Three different atoms in a one-dimensional trap

Atoms A, B and C of masses 1, 1 and 2 move on a continuous line, each in a harmonic trap with ħ = ω = 1. Pairs repel by gδ(x − x′), with g(AB) = 2, g(AC) = 1 and g(BC) = 3. E is the lowest level of odd parity of the internal motion, without the centre of mass's ½.

Bounds are rounded outwards (lower ones down, upper ones up). Gaps come from the printed numbers.

In mass-scaled coordinates this is a plane oscillator, where a pair of reduced mass μ makes a δ line of strength γ = g√μ: 2√(1/2) = 1.4142 for AB, 1√(2/3) = 0.81650 for AC and 3√(2/3) = 2.4495 for BC. Each ordering fills a wedge of angle φ, with cos²φ = (1/2) × (2/3)/1² = 1/3 (54.736°) for BAC, cos²φ = (1/2) × (2/3)/1² = 1/3 (54.736°) for ABC and cos²φ = (2/3) × (2/3)/2² = 1/9 (70.529°) for ACB. Free levels are 2, 2, 4, 4, 4, 4, 6, 6, …, and hard cores on all three pairs give 1 + 180°/70.529° in ACB, so 2 ≤ E ≤ 3.553.

In the free states with (1, 0) and (0, 1) quanta along and across AB, √π V = 1.4142 × [[1, 0], [0, 0]] + 0.81650 × [[1/3, 0.4714], [0.4714, 2/3]] + 2.4495 × [[1/3, −0.4714], [−0.4714, 2/3]] ≈ [[2.503, −0.770], [−0.770, 2.177]], with eigenvalues 1.553 and 3.127, so first order estimates 2 + 1.553/√π = 2.876.

Weinstein weakens each line by letting it act on only n Hermite modes. With G their free resolvent, each negative eigenvalue of 1/γ + G(ε) is a level lifted above ε. Take ε = 2.61 and the mode x exp(−x²/2), which leaves 1.11 for the motion across. On one line G = Γ(−0.305)/2Γ(0.195) = −0.45405. Between lines whose directions differ by θ, √π G = Σⱼ C(2j, j) 4⁻ʲ cos²ʲ⁻¹θ (cos²θ − 2j sin²θ)/(2j + 2 − ε):
AB and AC, θ = 54.736°: √(1/3) × [−1/0.61 − (1/2)/1.39 − (7/24)/3.39 − (55/432)/5.39 − (175/3456)/7.39 + …], so the whole series gives G = −0.69008
AB and BC, θ = 54.736°: √(1/3) × [−1/0.61 − (1/2)/1.39 − (7/24)/3.39 − (55/432)/5.39 − (175/3456)/7.39 + …], so G = −0.69008
AC and BC, θ = 180° − 70.529°: −√(1/9) × [−1/0.61 − (5/6)/1.39 − (31/216)/3.39 − (235/11664)/5.39 − 0.00263/7.39 + …], so G = 0.42979.
On AB, AC and BC, 1/γ + G = [[0.70711 − 0.45405, −0.69008, −0.69008], [−0.69008, 1.22474 − 0.45405, 0.42979], [−0.69008, 0.42979, 0.40825 − 0.45405]], with eigenvalues −0.613, −0.0086 and 1.60. Of two free levels under 2.61, none can stay, so E ≥ 2.61. At 2.66, [[0.332, −0.655, −0.655], [−0.655, 0.850, 0.411], [−0.655, 0.411, 0.034]] lifts one of two, too few.

Rayleigh–Ritz with polynomials in each wedge's polar coordinates gives upper bounds. Gaps are relative to the shift from 2, about 0.618.
n | trial functions | lower | upper | gap | time
1 | 6 | 2.614 | 2.701 | 14% | 70 ms
2 | 18 | 2.6177 | 2.6191 | 0.23% | 80 ms
4 | 60 | 2.618134 | 2.618211 | 0.012% | 90 ms
8 | 126 | 2.618195 | 2.618208 | 0.0021% | 0.13 s
16 | 270 | 2.6182050 | 2.6182071 | 0.00034% | 0.27 s
32 | 432 | 2.61820670 | 2.61820707 | 6.0×10⁻⁵% | 0.94 s
So 2.61820670 ≤ E ≤ 2.61820707. Eight modes give 2.263 without AB (whose trial ⟨V⟩ is 0.075), 2.218 without AC (whose trial ⟨V⟩ is 0.295) and 2.158 without BC (whose trial ⟨V⟩ is 0.056).

The same methods enclose the other low levels of this symmetry.
level | free | bounds (lower at n = 8) | all cores hard
second | 2 | [3.031382, 3.031425] | 1 + 180°/54.736° ≈ 4.289 in BAC
third | 4 | [4.058243, 4.058245] | 1 + 180°/54.736° ≈ 4.289 in ABC
fourth | 4 | [4.550769, 4.550805] | 3 + 180°/70.529° ≈ 5.552 in ACB
fifth | 4 | [4.93191, 4.93206] | 1 + 360°/70.529° ≈ 6.104 in ACB
sixth | 4 | [5.007741, 5.007747] | 3 + 180°/54.736° ≈ 6.289 in BAC

Scaling all couplings:
g(AB), g(AC), g(BC) | lower at n = 16 | upper
0.2, 0.1, 0.3 | 2.0842685 | 2.0842686
1, 0.5, 1.5 | 2.3641008 | 2.3641014
4, 2, 6 | 2.9328262 | 2.9328318
20, 10, 30 | 3.418033 | 3.418045